A quantum dot of 17 unit cubes in four layers

Layer 1:
· · · · ·
· · · · ·
· · · A ·
· · B C ·

Layer 2:
· · D · ·
· · E F G
· H I · ·
J K L M ·

Layer 3:
· · · · ·
· · N · ·
· · O · ·
· · · · ·

Layer 4:
· · · · ·
· · P · ·
· · Q · ·
· · · · ·

Layers are stacked along z, with x to the right and y up the page. Bound the lowest eigenvalue λ of the continuum −∇² in the union of A to Q, with ψ = 0 on its surface. Which shared faces matter most to the lower bound?

Bounds are rounded outwards (lower ones down, upper ones up). Gaps and losses come from the printed bounds.

Enlarging the dot lowers λ, so the enclosing 5×4×4 box gives λ ≥ π²(1/25 + 1/16 + 1/16) ≥ 1.628. The ball of the same volume 17, with a radius just under 1.5951, lies lower too (Faber–Krahn), so λ ≥ π²/1.5951² ≥ 3.879. Along a wall-to-wall chord of length ℓ, the kinetic energy is at least π²/ℓ² per unit probability. Summed over the axis-parallel chords through a point, 1/ℓ² is 1/16 + 1/9 + 1/9 = 41/144 in E; 1/16 + 1/16 + 1/4 = 3/8 in L; 1/16 + 1/9 + 1/4 = 61/144 in I; 1/4 + 1/4 + 1/4 = 3/4 in C; 1/16 + 1/4 + 1 = 21/16 in K and M; 1/9 + 1/4 + 1 = 49/36 in N, O, P and Q; and no less in A, B, D, F, G, H and J. So λ ≥ 41π²/144 ≥ 2.810.

A plane section, which costs at least its own lowest level (certified separately), can replace two of the chords. Each cube then pays for its section and for the chord normal to it.

normal | sections and their lower bounds | a cheapest cube | λ ≥
x | BDEILNOPQ 3.39; ACM 9.58; HK 12.33; F, G, J 19.73 | L: 3.39 + π²/16 | 4.00
y | BCJKLM 4.69; EFGNP 9.18; HIOQ 9.35; A, D 19.73 | L: 4.69 + π²/16 | 5.30
z | DEFGHIJKLM 4.27; ABC 9.58; NO, PQ 12.33 | E: 4.27 + π²/9 | 5.36

The inscribed 1×2×3 box EINOPQ gives λ ≤ 49π²/36 ≤ 13.44. A better trial state mixes the normalized ground states of four boxes, each extended by zero: u₁ on EINOPQ (1×2×3, level 13.44), u₂ on BCLM (2×1×2, level 14.81), u₃ on HIKL (2×2×1, level 14.81) and u₄ on DEIL (1×4×1, level 20.36). Where they overlap, (∫uᵢuⱼ, ∫∇uᵢ·∇uⱼ) is (0.0684, 0.0751) for u₁u₃; (0.303, 3.53) for u₁u₄; (0.114, 0.283) for u₂u₃; (0.0864, 0.481) for u₂u₄; (0.360, 4.67) for u₃u₄. These are rounded to the safe side, and ψ = 10u₁ + 4u₂ + 7u₃ + u₄ has ∫ψ² ≥ 193.7512 and ∫|∇ψ|² ≤ 2493.2, so λ ≤ 12.87.

Hersch's method gives each shared face its own number p, and adds p∫ψ² over that face to the energy on one side and −p∫ψ² on the other, which changes nothing in total. Each cube then separates into intervals with these Robin coefficients at their ends (∞ at walls), and λ is at least the lowest cube's level. The table gives each interval's two coefficients and its ground state, with rounded constants and coordinates measured within the cube, and adds up the exact levels, each rounded down.

cube | x ends: ground state | y | z | level ≥
A | (∞, ∞): sin(πx) | (−3.1, ∞): sinh(3.09(1−y)) | (∞, ∞): sin(πz) | 9.86 − 9.54 + 9.86 = 10.18
B | (∞, 0.4): sin(1.79x) | (∞, ∞): sin(πy) | (∞, −1.8): sinh(1.68z) | 3.20 + 9.86 − 2.82 = 10.24
C | (−0.4, ∞): sin(1.26(1−x)) | (∞, 3.1): sin(2.47y) | (∞, 0.1): sin(1.63z) | 1.59 + 6.09 + 2.66 = 10.34
D | (∞, ∞): sin(πx) | (−3.1, ∞): sinh(3.09(1−y)) | (∞, ∞): sin(πz) | 9.86 − 9.54 + 9.86 = 10.18
E | (∞, 3): sin(2.46x) | (−0.6, 3.1): sin(0.588(1−y) + 0.19) | (∞, 0.8): sin(1.96z) | 6.03 + 0.34 + 3.83 = 10.20
F | (−3, 3.1): sinh(3.00(1−x) + 2.1) | (∞, ∞): sin(πy) | (∞, ∞): sin(πz) | −9.00 + 9.86 + 9.86 = 10.72
G | (−3.1, ∞): sinh(3.09(1−x)) | (∞, ∞): sin(πy) | (∞, ∞): sin(πz) | −9.54 + 9.86 + 9.86 = 10.18
H | (∞, −1.8): sinh(1.68x) | (0.4, ∞): sin(1.79(1−y)) | (∞, ∞): sin(πz) | −2.82 + 3.20 + 9.86 = 10.24
I | (1.8, ∞): sin(2.25(1−x)) | (−0.3, 0.6): sin(0.330(1−y) + 0.50) | (∞, 1.8): sin(2.25z) | 5.04 + 0.10 + 5.04 = 10.18
J | (∞, −3.1): sinh(3.09x) | (∞, ∞): sin(πy) | (∞, ∞): sin(πz) | −9.54 + 9.86 + 9.86 = 10.18
K | (3.1, −1.2): sinh(1.07x + 0.36) | (∞, −0.4): sin(1.26y) | (∞, ∞): sin(πz) | −1.15 + 1.59 + 9.86 = 10.30
L | (1.2, 1.5): cos(1.48x − 0.68) | (∞, 0.3): sin(1.74y) | (1.8, ∞): sin(2.25(1−z)) | 2.17 + 3.03 + 5.04 = 10.24
M | (−1.5, ∞): sinh(1.29(1−x)) | (∞, ∞): sin(πy) | (−0.1, ∞): sin(1.50(1−z)) | −1.66 + 9.86 + 2.26 = 10.46
N | (∞, ∞): sin(πx) | (−0.7, ∞): sin(0.921(1−y)) | (−0.8, 1.7): sinh(0.596(1−z) + 0.37) | 9.86 + 0.84 − 0.36 = 10.34
O | (∞, ∞): sin(πx) | (∞, 0.7): sin(1.92y) | (−1.8, 1.5): cosh(1.81(1−z) + 1.2) | 9.86 + 3.68 − 3.28 = 10.26
P | (∞, ∞): sin(πx) | (0.2, ∞): sin(1.69(1−y)) | (−1.7, ∞): sinh(1.55(1−z)) | 9.86 + 2.85 − 2.42 = 10.29
Q | (∞, ∞): sin(πx) | (∞, −0.2): sin(1.43y) | (−1.5, ∞): sinh(1.29(1−z)) | 9.86 + 2.05 − 1.66 = 10.25

Hence λ ≥ 10.18, set by A, D, G, I and J, which beats the planes' 5.36. Subdividing tightens this. Each row below uses the optimal p on its grid for the lower bound, and Rayleigh–Ritz with piecewise triquadratic functions for the upper one. Graded parts grow as 1:3:5 from both ends.

parts per side | numbers p | functions | lower | upper | gap/upper | time
1 | 20 | 41 | 10.26 | 12.14 | 15% | 10 ms
2 equal | 284 | 651 | 10.88 | 11.93 | 8.8% | 60 ms
4 equal | 2768 | 6839 | 11.33 | 11.81 | 4.1% | 0.6 s
4 graded | 2768 | 6839 | 11.44 | 11.79 | 3.0% | 0.6 s
6 graded | 9900 | 25091 | 11.59 | 11.76 | 1.4% | 3.9 s

The undivided cubes give 10.26 with optimal p. Here one face at a time is held at p = 0, a plain Neumann cut, and the others are re-optimized.

face | size of its best p | λ ≥ | loss
I–O | 1.79 | 9.34 | 0.92
H–I | 1.78 | 9.35 | 0.91
B–L | 1.81 | 9.48 | 0.78
E–F | 3.08 | 9.62 | 0.64
L–M | 1.55 | 9.93 | 0.33
K–L | 1.25 | 9.98 | 0.28
A–C | 3.09 | 9.99 | 0.27
E–N | 0.90 | 10.13 | 0.13
D–E | 3.09 | 10.13 | 0.13
E–I | 0.66 | 10.15 | 0.11
I–L | 0.26 | 10.16 | 0.10
N–O | 0.65 | 10.20 | 0.06
J–K | 3.09 | 10.22 | 0.04
N–P | 1.68 | 10.23 | 0.03

No other face costs more than the last row. The largest p, 3.09 at A–C (tied with three others), isn't the most needed: its two cubes hold 2.4% of the best trial state, and those of I–O hold 39%.